Weighted Anderson clusters for the spin-1 Heisenberg bond-alternating chain with three-site exchange

Each cell n ∈ ℤ has spins aₙ and bₙ of length 1 (ħ = 1), and

H = Σₙ [aₙ·bₙ + 0.5 bₙ·aₙ₊₁ + 0.25 ({aₙ·bₙ, bₙ·aₙ₊₁} + {bₙ·aₙ₊₁, aₙ₊₁·bₙ₊₁})],

where braces are an anticommutator. Bound the ground-state energy per cell, e, by sharing each coupling among its copies in a finite cluster, equally and then optimally.

Gaps come from the printed, rounded bounds.

If the translates of K add up to H, then e is at least K's lowest level. All bounds are verified and rounded outwards. On the consecutive sites a₁, b₁, a₂, b₂ (written a₁…b₂), equal shares give

K = (1/2) (a₁·b₁ + a₂·b₂ + b₁·a₂) + (1/4) ({a₁·b₁, b₁·a₂} + {b₁·a₂, a₂·b₂}).

For total spin 0, with a₁ + b₁ of length 0, 1 or 2, the matrix is [[−2, −2√3/3, 0], [−2√3/3, −3/4, √15/12], [0, √15/12, −5/4]]. The sectors of K begin at −(4 + √2)/2 ≈ −2.7071 for total spin 0 (3 multiplets), −2.185 for 1 (6), −1.345 for 2 (6), −0.618 for 3 (3) and 2.5 for 4 (1). So e ≥ −2.708.

On a₁…a₃, equal shares give

K = (1/2) (a₁·b₁ + a₂·b₂) + (1/4) (b₁·a₂ + b₂·a₃ + {b₁·a₂, a₂·b₂}) + (1/8) ({a₁·b₁, b₁·a₂} + {a₂·b₂, b₂·a₃}).

The lowest sectors of K begin at −2.162 for total spin 0 (6 multiplets), −2.6012 for 1 (15), −2.143 for 2 (15) and −1.305 for 3 (10). So e ≥ −2.602.

The lowest multiplet has ⟨a₁·b₁⟩ = −1.741 and ⟨a₂·b₂⟩ = −1.723; ⟨b₁·a₂⟩ = 0.81 and ⟨b₂·a₃⟩ = 0.40; ⟨{a₁·b₁, b₁·a₂}⟩ = −2.63 and ⟨{a₂·b₂, b₂·a₃}⟩ = −1.35. To first order, moving part of a positive coupling to a copy with a higher mean raises the level. Optimizing and rounding gives

K = 0.3 a₁·b₁ + 0.7 a₂·b₂ + 0.5 b₁·a₂ + 0.1 {a₁·b₁, b₁·a₂} + 0.15 {a₂·b₂, b₂·a₃} + 0.25 {b₁·a₂, a₂·b₂}.

The lowest sectors of K begin at −2.232 for total spin 0, −2.557 for 1, −2.121 for 2 and −1.447 for 3. So e ≥ −2.557. This cluster's −2.555 in the table below uses the shares before rounding.

Matrix-product states of bond dimension χ give e ≤ −2.261 (χ = 2), −2.436 (χ = 4), −2.449 (χ = 8), −2.455 (χ = 16) and −2.456 (χ = 32 to 48). For 8 of the 12 clusters tried, picked by their results, the table has the lower bound with equal shares, that level's total spin, and the bound with optimized shares. A gap is the distance to −2.456 as a fraction of |e| ≈ 2.456.

cluster | spins | states | equal shares | total spin | gap | optimized | gap | time
a₁…b₂ | 4 | 81 | −2.708 | 0 | 10% | −2.708 | 10% | 0.01 s
a₁…a₃ | 5 | 243 | −2.602 | 1 | 5.9% | −2.555 | 4.0% | 0.07 s
b₁…a₄ | 6 | 729 | −2.510 | 2 | 2.2% | −2.509 | 2.2% | 0.08 s
a₁…a₄ | 7 | 2187 | −2.533 | 1 | 3.1% | −2.495 | 1.6% | 0.3 s
a₁…b₄ | 8 | 6561 | −2.541 | 0 | 3.5% | −2.493 | 1.5% | 4 s
b₁…a₅ | 8 | 6561 | −2.503 | 0 | 1.9% | −2.494 | 1.5% | 2 s
a₁…a₅ | 9 | 19683 | −2.510 | 1 | 2.2% | −2.477 | 0.86% | 4 s
b₁…b₅ | 9 | 19683 | −2.510 | 1 | 2.2% | −2.477 | 0.86% | 4 s

So −2.477 ≤ e ≤ −2.456. The lower bound comes from the row a₁…a₅, by a separate certificate that is not printed. On a₁…a₄ optimizing gains 0.038. With the rest kept equal, reweighting aₙ·bₙ alone recovers 64% of the unrounded gain; bₙ·aₙ₊₁ alone, 38%; {aₙ·bₙ, bₙ·aₙ₊₁} and {bₙ·aₙ₊₁, aₙ₊₁·bₙ₊₁} alone, 44% (separate gains need not add up).

On b₁…b₅, the rounded shares below, listed from left to right, prove e ≥ −2.478. This cluster's −2.477 in the table above uses the shares before rounding. At the optimum, some state of the lowest level gives all copies of a term one mean. The means are uncertified.

term | copies' means at equal shares | new shares | common mean at the optimum | trial state
aₙ·bₙ | −1.77, −1.70, −1.71, −1.81 | 0.19, 0.46, 0.33, 0.02 | −1.738 | −1.754
bₙ·aₙ₊₁ | 0.48, 0.73, 0.73, 0.76 | 0.04, 0.14, 0.2, 0.12 | 0.713 | 0.685
{aₙ·bₙ, bₙ·aₙ₊₁} | −2.37, −2.18, −2.32 | 0.08, 0.11, 0.06 | −2.196 | −2.089
{bₙ·aₙ₊₁, aₙ₊₁·bₙ₊₁} | −1.57, −2.24, −2.19, −2.40 | 0.05, 0.08, 0.08, 0.04 | −2.186 | −2.089

Periodic rings have the uncertified energies per cell −2.3328 for 3 cells (above [−2.477, −2.456]), −2.4911 for 4 (below) and −2.4330 for 5 (above).

With coupling J on {aₙ·bₙ, bₙ·aₙ₊₁} and {bₙ·aₙ₊₁, aₙ₊₁·bₙ₊₁}, the cluster a₁…a₃ has these rounded best shares. The upper bounds use χ ≤ 16.

J | equal-share bound | shares of aₙ·bₙ | bₙ·aₙ₊₁ | {aₙ·bₙ, bₙ·aₙ₊₁} | e ≥ | e ≤
0.125 | −2.126 | 0.15, 0.85 | 0.4, 0.1 | 0.05, 0.075 | −2.0485 | −2.0409
0.375 | −3.222 | 0.4, 0.6 | 0.45, 0.05 | 0.15, 0.225 | −3.192 | −3.013
0.5 | −3.876 | 0.5, 0.5 | 0.5, 0 | 0.2, 0.3 | −3.853 | −3.607
0.75 | −5.215 | 0.7, 0.3 | 0.4, 0.1 | 0.3, 0.45 | −5.194 | −4.829